Building a superpotential for a sum of two powers in four dimensions, one function at a time

In the continuum in four dimensions, H = −∇² + V(r) (ħ = 1, mass ½), with V(r) = r² − 15/r^(3/2). Bound the lowest level E with ℓ = 0 and with ℓ = 2 by factorizing H. Errors are relative to the kinetic energy.

Bounds are rounded outwards (lower ones down, upper ones up). Errors come from the printed numbers, unless stated otherwise.

For ℓ = 0 and any φ(r), let A = d/dr − 3/(2r) + φ. On reduced radial functions H = A†A + L, where L = V + φ′ + 3φ/r − φ², so E ≥ inf L (Barta), as A†A ≥ 0. If the solution of Au = 0 has a finite norm and energy, it gives the upper bound ⟨L⟩. Maximizing inf L is a convex problem. Of 34 candidate terms, each step adds the one that does best and can be rounded and proved in interval arithmetic, with near ties going to the shorter formula. A few of the others, picked by rank, are compared with it, using unrounded and uncertified optima. The tables give each step's bounds, L at a few radii, and the time to round and prove the lower bound. Errors are measured from the middle of the node count's interval.

1. Alone, 1/√r leaves an error of 18%. Using 1/r^(3/4) instead would make it 3.5 times as large, and using 1/r instead would make it 8.9 times as large. With φ = 9/√r, L = 7.5/r^(3/2) − 81/r + r² ≥ −1400, tightest at r ≈ 0.019. Here u = r^(3/2) exp(−18√r).
2. Adding r/√(0.0004 + r²) removes 90% of the error. That gain would be 96% as large with r e^(−20r), 80% with e^(−50r) and under 1% with r. With φ = 7/√r + 14.2r/√(0.0004 + r²), L = 2.5/r^(3/2) − 49/r + r² + 56.8/√(0.0004 + r²) − 198.8√r/√(0.0004 + r²) − 201.64r²/(0.0004 + r²) − 14.2r²/(0.0004 + r²)^(3/2) ≥ −950, tightest at r ≈ 0.036. Here u = r^(3/2) exp(−14√r − 14.2√(0.0004 + r²)).
3. Adding r/√(0.01 + r²) removes 61% of the error. That gain would be 94% as large with e^(−100r), 21% with √(0.1 + r) and under 1% with 1/r. With φ = 7.2/√r + 10.1r/√(0.0004 + r²) + 9.4r/√(0.01 + r²), φ′ = −3.6/r^(3/2) + 505/(1 + 2500r²)^(3/2) + 94/(1 + 100r²)^(3/2) and L ≥ −920, tightest at r ≈ 0.012 and 0.041.
4. Adding a constant removes 92% of the error. That gain would be 96% as large with 1/(0.1 + r). With φ = 6/√r + 2.2r/√(0.0004 + r²) + 5.37r/√(0.01 + r²) + 14.09, φ′ = −3/r^(3/2) + 110/(1 + 2500r²)^(3/2) + 53.7/(1 + 100r²)^(3/2) and L ≥ −902.7, tightest at r ≈ 0.0098, 0.031 and 0.077.
5. Adding 1/r^(3/4) removes 55% of the error. That gain would be 97% as large with 1/r. With φ = 5.77/√r + 1.3r/√(0.0004 + r²) + 4.82r/√(0.01 + r²) + 15.935 + 0.0258/r^(3/4), φ′ = −2.885/r^(3/2) + 65/(1 + 2500r²)^(3/2) + 48.2/(1 + 100r²)^(3/2) − 0.01935/r^(7/4) and L ≥ −901.85, tightest at r ≈ 0.027 and 0.078.

A validated node count gives −901.14798 < E < −901.14796, with a kinetic energy near 2700.
step | lower | error | upper | error | L(0.005) | L(0.019) | L(0.038) | L(0.068) | L(0.1) | time
1 | −1400 | 18% | −833 | 2.5% | 5013 | −1399 | −1119 | −768 | −573 | 10 ms
2 | −950 | 1.8% | −899.2 | 0.072% | −708 | −899 | −949 | −880 | −798 | 80 ms
3 | −920 | 0.70% | −900.19 | 0.035% | −180 | −912 | −920 | −919 | −918 | 0.2 s
4 | −902.7 | 0.057% | −901.1439 | 0.00015% | −860.0 | −901.3 | −902.4 | −902.5 | −901.3 | 0.2 s
5 | −901.85 | 0.026% | −901.1462 | 0.000066% | −899.86 | −901.20 | −901.29 | −901.64 | −900.57 | 0.5 s

Refitting without one term multiplies the final unrounded error by 12 (1/√r), 1.7 (r/√(0.0004 + r²)), 4.2 (r/√(0.01 + r²)), 25 (a constant) and 2.1 (1/r^(3/4)). At step 3 the dual optimum (uncertified), the lowest-energy distribution that these terms can't rule out, puts probabilities 0.2167, 0.6706 and 0.1127 at r ≈ 0.01154, 0.04537 and 0.07555. Its ⟨r⟩ ≈ 0.0414 and ⟨V⟩ ≈ −3740 compare with the true 0.0432 and −3600.

For ℓ = 2, L = V + φ′ + 7φ/r − φ².

1. Alone, 1/√r leaves an error of 10%. Using 1/r^(3/4) instead would make it 1.9 times as large, and using 1/r instead would make it 3.1 times as large. With φ = 3.6/√r, L = 8.4/r^(3/2) − 12.96/r + r² ≥ −3.9, tightest at r ≈ 0.81. Here u = r^(7/2) exp(−7.2√r).
2. Adding r e^(−0.2r) removes 96% of the error. That gain would be 99.8% as large with r/(25 + r²). With φ = 2.75/√r + 1.29r e^(−0.2r), L = 2.875/r^(3/2) − 7.5625/r + r² + 10.32e^(−0.2r) − 7.095√r e^(−0.2r) − 0.258r e^(−0.2r) − 1.6641r²e^(−0.4r) ≥ −2.403, tightest at r ≈ 0.51 and 1.3. Here u = r^(7/2) exp(−5.5√r + 32.25e^(−0.2r) + 6.45r e^(−0.2r)).
3. Adding r/√(4 + r²) removes 50% of the error. That gain would be 56% as large with r e^(−0.25r²). With φ = 2.74/√r + 4r e^(−0.2r) − 4.91r/√(4 + r²), L = 2.81/r^(3/2) − 7.5076/r + r² + 32e^(−0.2r) − 21.92√r e^(−0.2r) − 0.8r e^(−0.2r) − 39.28/√(4 + r²) + 26.9068√r/√(4 + r²) − 16r²e^(−0.4r) + 39.28r²e^(−0.2r)/√(4 + r²) − 24.1081r²/(4 + r²) + 4.91r²/(4 + r²)^(3/2) ≥ −2.369, tightest at r ≈ 0.70 and 1.6.

A validated node count gives −2.33486 < E < −2.33485, with a kinetic energy near 15.5.
step | lower | error | upper | error | L(0.3) | L(0.65) | L(0.99) | L(1.4) | L(2) | time
1 | −3.9 | 10% | −1.44 | 5.8% | 8.0 | −3.5 | −3.6 | −2.2 | 0.5 | 10 ms
2 | −2.403 | 0.44% | −2.3312 | 0.024% | −1.768 | −2.376 | −2.372 | −2.387 | −1.910 | 60 ms
3 | −2.369 | 0.22% | u ∉ L² | – | −1.474 | −2.367 | −2.359 | −2.364 | −2.303 | 0.1 s

At step 3 the dual optimum (uncertified), the lowest-energy distribution that these terms can't rule out, puts probabilities 0.546 and 0.454 at r ≈ 0.647 and 1.51. Its ⟨r⟩ ≈ 1.04 and ⟨V⟩ ≈ −18.1 compare with the true 1.04 and −17.9.

These factorizations alone put the excitation energy between 898.77 and 899.52.